Weighted Anderson clusters for a spin-½ Heisenberg branched chain with four sites and one pendant spin per cell

Each cell n ∈ ℤ has spins aₙ, bₙ, cₙ and dₙ of length ½ (ħ = 1), and

H = Σₙ [aₙ·bₙ + aₙ·aₙ₊₁ + bₙ·cₙ + cₙ·dₙ].

Bound the ground-state energy per cell, e, by sharing each coupling among its copies in a finite cluster, equally and then optimally.

Gaps and percentage ranges come from the printed, rounded bounds, and the ranges are rounded outwards (lower ends down, upper ends up).

If the translates of K add up to H, then e is at least K's lowest level. All bounds are verified and rounded outwards. On the consecutive sites a₁, b₁, c₁, d₁, a₂ (written a₁…a₂), equal shares give

K = a₁·b₁ + a₁·a₂ + b₁·c₁ + c₁·d₁.

The sectors of K begin at −1.928 for total spin ½ (5 multiplets), −0.809 for 3/2 (4) and 1 for 5/2 (1). The lowest is a root of 4λ³ + 8λ² − λ − 3. So e ≥ −1.928.

On a₁…c₂, equal shares give

K = (1/2) (a₁·b₁ + a₂·b₂ + b₁·c₁ + b₂·c₂) + a₁·a₂ + c₁·d₁.

The sectors of K begin at −2.032 for total spin ½ (14 multiplets), −1.505 for 3/2 (14), −0.340 for 5/2 (6) and 1 for 7/2 (1). So e ≥ −2.032.

The lowest multiplet has ⟨a₁·b₁⟩ = −0.27 and ⟨a₂·b₂⟩ = −0.20; ⟨b₁·c₁⟩ = −0.22 and ⟨b₂·c₂⟩ = −0.69. To first order, moving part of a positive coupling to a copy with a higher mean raises the level, though the joint optimum need not follow this for every copy. Optimizing and rounding gives

K = 0.7 a₁·b₁ + 0.3 a₂·b₂ + a₁·a₂ + 0.9 b₁·c₁ + 0.1 b₂·c₂ + c₁·d₁.

The sectors of K begin at −1.9162 for total spin ½, −1.751 for 3/2, −0.579 for 5/2 and 1 for 7/2. So e ≥ −1.917. This cluster's −1.916 in the table below uses the shares before rounding.

Matrix-product states of bond dimension χ give e ≤ −1.601 (χ = 2), −1.710 (χ = 4), −1.744 (χ = 8) and −1.747 (χ = 16 to 48). For 13 of the 30 clusters tried, picked by their results, the table has the lower bound with equal shares, that level's total spin, and the bound with optimized shares. A gap is the distance to −1.747 as a fraction of |e| ≈ 1.747.

cluster | spins | states | equal shares | total spin | gap | optimized | gap | time
a₁…a₂ | 5 | 32 | −1.928 | ½ | 10% | −1.928 | 10% | 0.01 s
d₁…a₃ | 6 | 64 | −1.928 | degenerate | 10% | −1.928 | 10% | 0.01 s
a₁…c₂ | 7 | 128 | −2.032 | ½ | 16% | −1.916 | 9.7% | 0.04 s
a₁…d₂ | 8 | 256 | −1.916 | 0 | 9.7% | −1.916 | 9.7% | 0.02 s
a₁…a₃ | 9 | 512 | −1.832 | ½ | 4.9% | −1.785 | 2.2% | 0.08 s
b₁…b₃ | 9 | 512 | −1.956 | ½ | 12% | −1.928 | 10% | 0.07 s
c₁…c₃ | 9 | 512 | −2.088 | ½ | 20% | −1.916 | 9.7% | 0.07 s
d₁…d₃ | 9 | 512 | −1.916 | ½ | 9.7% | −1.916 | 9.7% | 0.03 s
d₁…a₄ | 10 | 1024 | −1.832 | degenerate | 4.9% | −1.785 | 2.2% | 0.1 s
a₁…c₃ | 11 | 2048 | −1.873 | ½ | 7.2% | −1.783 | 2.1% | 0.2 s
a₁…d₃ | 12 | 4096 | −1.818 | 0 | 4.1% | −1.783 | 2.1% | 0.7 s
a₁…a₄ | 13 | 8192 | −1.805 | ½ | 3.3% | −1.769 | 1.3% | 0.4 s
d₁…a₅ | 14 | 16384 | −1.805 | degenerate | 3.3% | −1.769 | 1.3% | 1 s

So −1.769 ≤ e ≤ −1.747. The lower bound comes from the row a₁…a₄, whose shares are listed below. Optimized, a₁…a₃ already beats the −1.805 of 13 spins with equal shares. The cluster b₁…b₃, which cuts a₁·b₁, a₁·a₂ on the left and a₃·a₄, b₃·c₃ on the right, leaves an optimized gap of 0.181, which is 4.8 times the 0.038 of a₁…a₃, which cuts a₀·a₁ on the left and a₃·b₃, a₃·a₄ on the right. On a₁…c₃ optimizing gains 0.090. With the rest kept equal, reweighting aₙ·bₙ alone recovers 37% of the unrounded gain; aₙ·aₙ₊₁ alone, 7%; bₙ·cₙ alone, 58%; cₙ·dₙ alone, 1% (separate gains need not add up).

On a₁…a₄, the rounded shares below, listed from left to right, prove e ≥ −1.769. At the optimum, some state of the lowest level gives all copies of a term one mean. The means are uncertified.

term | copies' means at equal shares | new shares | common mean at the optimum | trial state
aₙ·bₙ | −0.59, −0.54, −0.36 | 0.09, 0.5, 0.41 | −0.496 | −0.534
aₙ·aₙ₊₁ | −0.29, −0.23, −0.54 | 0.3, 0.5, 0.2 | −0.317 | −0.261
bₙ·cₙ | −0.28, −0.30, −0.39 | 0.09, 0.49, 0.42 | −0.323 | −0.303
cₙ·dₙ | −0.66, −0.65, −0.58 | 0.09, 0.48, 0.43 | −0.632 | −0.649

The classical energy is −1, so fluctuations deepen it by 74.7 to 76.9%. Linear spin-wave theory gives −1.6518, above [−1.769, −1.747].

With coupling J on cₙ·dₙ, the cluster a₁…c₂ has these rounded best shares. The upper bounds use χ ≤ 16.

J | equal-share bound | shares of aₙ·bₙ | bₙ·cₙ | e ≥ | e ≤
0.25 | −1.608 | 0.6, 0.4 | 0.9, 0.1 | −1.596 | −1.355
0.5 | −1.713 | 0.6, 0.4 | 0.9, 0.1 | −1.663 | −1.453
1.5 | −2.389 | 0.75, 0.25 | 1, 0 | −2.250 | −2.085
2 | −2.755 | 0.75, 0.25 | 1, 0 | −2.594 | −2.439